Handy–Bessis bounds for the well 0.25x⁸ + x⁶ − 0.5x⁵ + 4x⁴

A particle on the whole line has H = p² + V, with V = 0.25x⁸ + x⁶ − 0.5x⁵ + 4x⁴ and ħ = 2m = 1. Bound the lowest level, E₀.

Bounds, including derived ones, are rounded outwards (lower ones down, upper ones up). Widths come from the printed numbers.

The lowest state has no node, so μₜ = ∫xᵗψ dx are the moments of a positive measure. For a test function h, (H − E)h = R with
  R = −h″ + (0.25x⁸ + x⁶ − 0.5x⁵ + 4x⁴ − E)h.
At E = E₀, ∫Rψ dx = 0. Taking h = xᵗ gives
  0.25μₜ₊₈ + μₜ₊₆ − 0.5μₜ₊₅ + 4μₜ₊₄ − Eμₜ − t(t − 1)μₜ₋₂ = 0
With μ₀ = 1, in terms of E, μ₁, μ₂, μ₃, μ₄, μ₅, μ₆ and μ₇,
  μ₈ = 4E − 16μ₄ + 2μ₅ − 4μ₆
  μ₉ = 4Eμ₁ − 16μ₅ + 2μ₆ − 4μ₇
  μ₁₀ = 8 − 16E + 4Eμ₂ + 64μ₄ − 8μ₅ + 2μ₇
  μ₁₁ = 8E + 24μ₁ − 16Eμ₁ + 4Eμ₃ − 32μ₄ + 68μ₅ − 16μ₆

Their Hankel matrix must be positive. For instance,
  μ₆μ₈ − μ₇² = 4Eμ₆ − 16μ₄μ₆ + 2μ₅μ₆ − 4μ₆² − μ₇² ≥ 0
Where that fails, some h has R > 0, which the integral above forbids at E₀. At E = 1.5,
  h = x⁴ − 4x² + 4.8
  h″ = 12x² − 8
  R = 0.25x¹² − 0.5x⁹ + 1.2x⁸ + 2x⁷ − 11.2x⁶ − 2.4x⁵ + 17.7x⁴ − 6x² + 0.8
R is positive, with minimum 0.17 at x ≈ 0.484. As h > 0 too, the local energy E + R/h exceeds E, and E₀ > 1.5 (Barta).
At E = 2.1,
  h = x⁶ − 10x⁴ + 0.3x³ + 32x² − x − 30.7
  h″ = 30x⁴ − 120x² + 1.8x + 64
  R = 0.25x¹⁴ − 1.5x¹² − 0.425x¹¹ + 2x¹⁰ + 5.05x⁹ − 15.825x⁸ − 15.8x⁷ + 95.7x⁶ + 11.35x⁵ − 131.8x⁴ − 0.63x³ + 52.8x² + 0.3x + 0.47
R is positive, with minimum 0.35 at x ≈ −0.909. Here h changes sign at x ≈ −1.28 and 1.36. Kept only where h < 0, so that hR < 0, the test function is a trial state of energy below E, so E₀ < 2.1.
The table has the best bounds found as more moments are used, each with an exactly checked h. Diagonalization guides the search for E. The interval's width is relative to the first excitation energy, E₁ − E₀ ≈ 4.81.

moments up to | matrix size | E₀ | width | seconds
x⁸ | 5 | ≥ −0.1 | — | 0.02
x¹⁰ | 6 | ≥ −0.1 | — | 0.02
x¹² | 7 | ≥ 1.60 | — | 0.02
x¹⁴ | 8 | [1.60, 2.04] | 0.091 | 0.03
x¹⁶ | 9 | [1.61, 1.92] | 0.064 | 0.04
x²⁰ | 11 | [1.807, 1.826] | 0.0040 | 0.06
x²⁴ | 13 | [1.81913, 1.8220] | 6.0×10⁻⁴ | 0.08
x²⁸ | 15 | [1.81930, 1.81957] | 5.6×10⁻⁵ | 0.1
x³² | 17 | [1.819500, 1.819521] | 4.4×10⁻⁶ | 0.2
x⁴⁰ | 21 | [1.81950771, 1.81950799] | 5.8×10⁻⁸ | 0.4

Any positive factor may multiply both the measure and the test function, which changes the recursion. With moments up to x¹⁴, and factors scaled to the diagonalized state's size:

factor | E₀ | width
exp(−0.5x²) | [1.74, 2.21] | 0.098
exp(−x²) | [1.75, 1.93] | 0.037
exp(−3x²) | [1.72, 2.26] | 0.11
exp(−0.5x⁴) | [−3.3, 2.25] | 1.2
exp(−x⁴) | ≤ 2.28 | —
exp(−3x⁴) | ≤ 2.9 | —

With the factor exp(−x²),
  R = −h″ + 4xh′ + (0.25x⁸ + x⁶ − 0.5x⁵ + 4x⁴ − 4x² + 2 − E)h
  0.25μₜ₊₈ + μₜ₊₆ − 0.5μₜ₊₅ + 4μₜ₊₄ − 4μₜ₊₂ + [2(2t + 1) − E]μₜ − t(t − 1)μₜ₋₂ = 0
At E = 1.73,
  h = x⁶ − 5x⁴ + 0.2x³ + 2.1x² + 0.6x + 16
  h′ = 6x⁵ − 20x³ + 0.6x² + 4.2x + 0.6
  h″ = 30x⁴ − 60x² + 1.2x + 4.2
  R = 0.25x¹⁴ − 0.25x¹² − 0.45x¹¹ − 0.475x¹⁰ + 2.85x⁹ − 18x⁸ + 0.35x⁷ + 68.37x⁶ − 6.4x⁵ − 55.75x⁴ + 0.054x³ + 13.367x² + 1.362x + 0.12
R is positive, with minimum 0.076 at x ≈ 0.772. Also h > 0, so E₀ > 1.73.
At E = 1.97,
  h = x⁴ − 0.1x³ − 0.1x² − 0.1x − 3.2
  h′ = 4x³ − 0.3x² − 0.2x − 0.1
  h″ = 12x² − 0.6x − 0.2
  R = 0.25x¹² − 0.025x¹¹ + 0.975x¹⁰ − 0.625x⁹ + 3.15x⁸ − 0.45x⁷ − 7.55x⁶ + 1.6x⁵ + 3.63x⁴ − 0.803x³ − 0.003x² + 0.197x + 0.104
R is positive, with minimum 0.076 at x ≈ −0.206. Here h changes sign at x ≈ −1.32 and 1.40, so E₀ < 1.97.

moments up to | E₀ with this factor | width | seconds
x⁸ | ≥ 1.0 | — | 0.02
x¹⁰ | [1.2, 2.8] | 0.33 | 0.03
x¹² | [1.2, 1.93] | 0.15 | 0.04
x¹⁴ | [1.75, 1.93] | 0.037 | 0.05
x¹⁶ | [1.803, 1.88] | 0.016 | 0.04
x²⁰ | [1.8151, 1.8215] | 0.0013 | 0.06
x²⁴ | [1.81932, 1.81980] | 1.0×10⁻⁴ | 0.1
x²⁸ | [1.819491, 1.819533] | 8.7×10⁻⁶ | 0.1
x³² | [1.8195038, 1.8195089] | 1.1×10⁻⁶ | 0.2
x⁴⁰ | [1.81950790, 1.81950797] | 1.5×10⁻⁸ | 0.4

E₀ is concave in the coefficient of x⁵ in V, with slope ⟨x⁵⟩. The same method gives E₀ ≥ 1.8168249 at −0.7 and E₀ ≥ 1.8212839 at −0.3. The chords to E₀ ≤ 1.81950797 at −0.5 put ⟨x⁵⟩ in [0.0088, 0.0135], and diagonalization gives 0.0111.

Perturbation theory about the oscillator 4x², whose lowest state is exp(−x²), multiplies that state by 1 + h₁ + h₂ + …, with
  h₁ = (1920x − 1335x² + 1280x³ − 11130x⁴ + 768x⁵ − 1840x⁶ − 240x⁸)/30720
Its partial sums, of the terms as rounded, compare with the best bounds on E₀ as follows.

order | energy term | sum | (sum − nearer bound)/(E₁ − E₀)
0 and 1 | 2137/1024 ≈ 2.087 | 2.087 | 0.056
2 | ≈ −1.448 | 0.639 | −0.25
3 | ≈ 13.043 | 13.682 | 2.5
4 | ≈ −246.224 | −232.542 | −49

Let E* be the lowest level for V = 0.25x⁸ + x⁶ − 0.25x⁵ + 4x⁴. With test functions exp(−x²) h,
  R = −h″ + 4xh′ + (0.25x⁸ + x⁶ − 0.25x⁵ + 4x⁴ − 4x² + 2 − E)h
  0.25μₜ₊₈ + μₜ₊₆ − 0.25μₜ₊₅ + 4μₜ₊₄ − 4μₜ₊₂ + [2(2t + 1) − E]μₜ − t(t − 1)μₜ₋₂ = 0
  μ₈ = −8 + 4E + 16μ₂ − 16μ₄ + μ₅ − 4μ₆
  μ₉ = −24μ₁ + 4Eμ₁ + 16μ₃ − 16μ₅ + μ₆ − 4μ₇
  μ₁₀ = 40 − 16E − 104μ₂ + 4Eμ₂ + 80μ₄ − 4μ₅ + μ₇
At E = 1.73,
  h = x⁶ − 5x⁴ + 2x² + 0.3x + 15.5
  h′ = 6x⁵ − 20x³ + 4x + 0.3
  h″ = 30x⁴ − 60x² + 4
  R = 0.25x¹⁴ − 0.25x¹² − 0.25x¹¹ − 0.5x¹⁰ + 1.325x⁹ − 18.125x⁸ − 0.2x⁷ + 67.695x⁶ − 2.675x⁵ − 57.35x⁴ − 1.2x³ + 14.54x² + 1.281x + 0.185
R is positive, with minimum 0.16 at x ≈ −0.0445. Also h > 0, so E* > 1.73.
At E = 2,
  h = x⁴ − 0.1x² − 0.1x − 3.2
  h′ = 4x³ − 0.2x − 0.1
  h″ = 12x² − 0.2
  R = 0.25x¹² + 0.975x¹⁰ − 0.275x⁹ + 3.1x⁸ − 0.075x⁷ − 7.575x⁶ + 0.4x⁵ + 3.6x⁴ + 0.4x³ − 0.4x + 0.2
R is positive, with minimum 0.12 at x ≈ 0.298. Here h changes sign at x ≈ −1.34 and 1.37, so E* < 2.
Moments up to x⁴⁰ put E* in [1.82158816, 1.82158823], and E* − E₀ in [0.00208019, 0.00208033].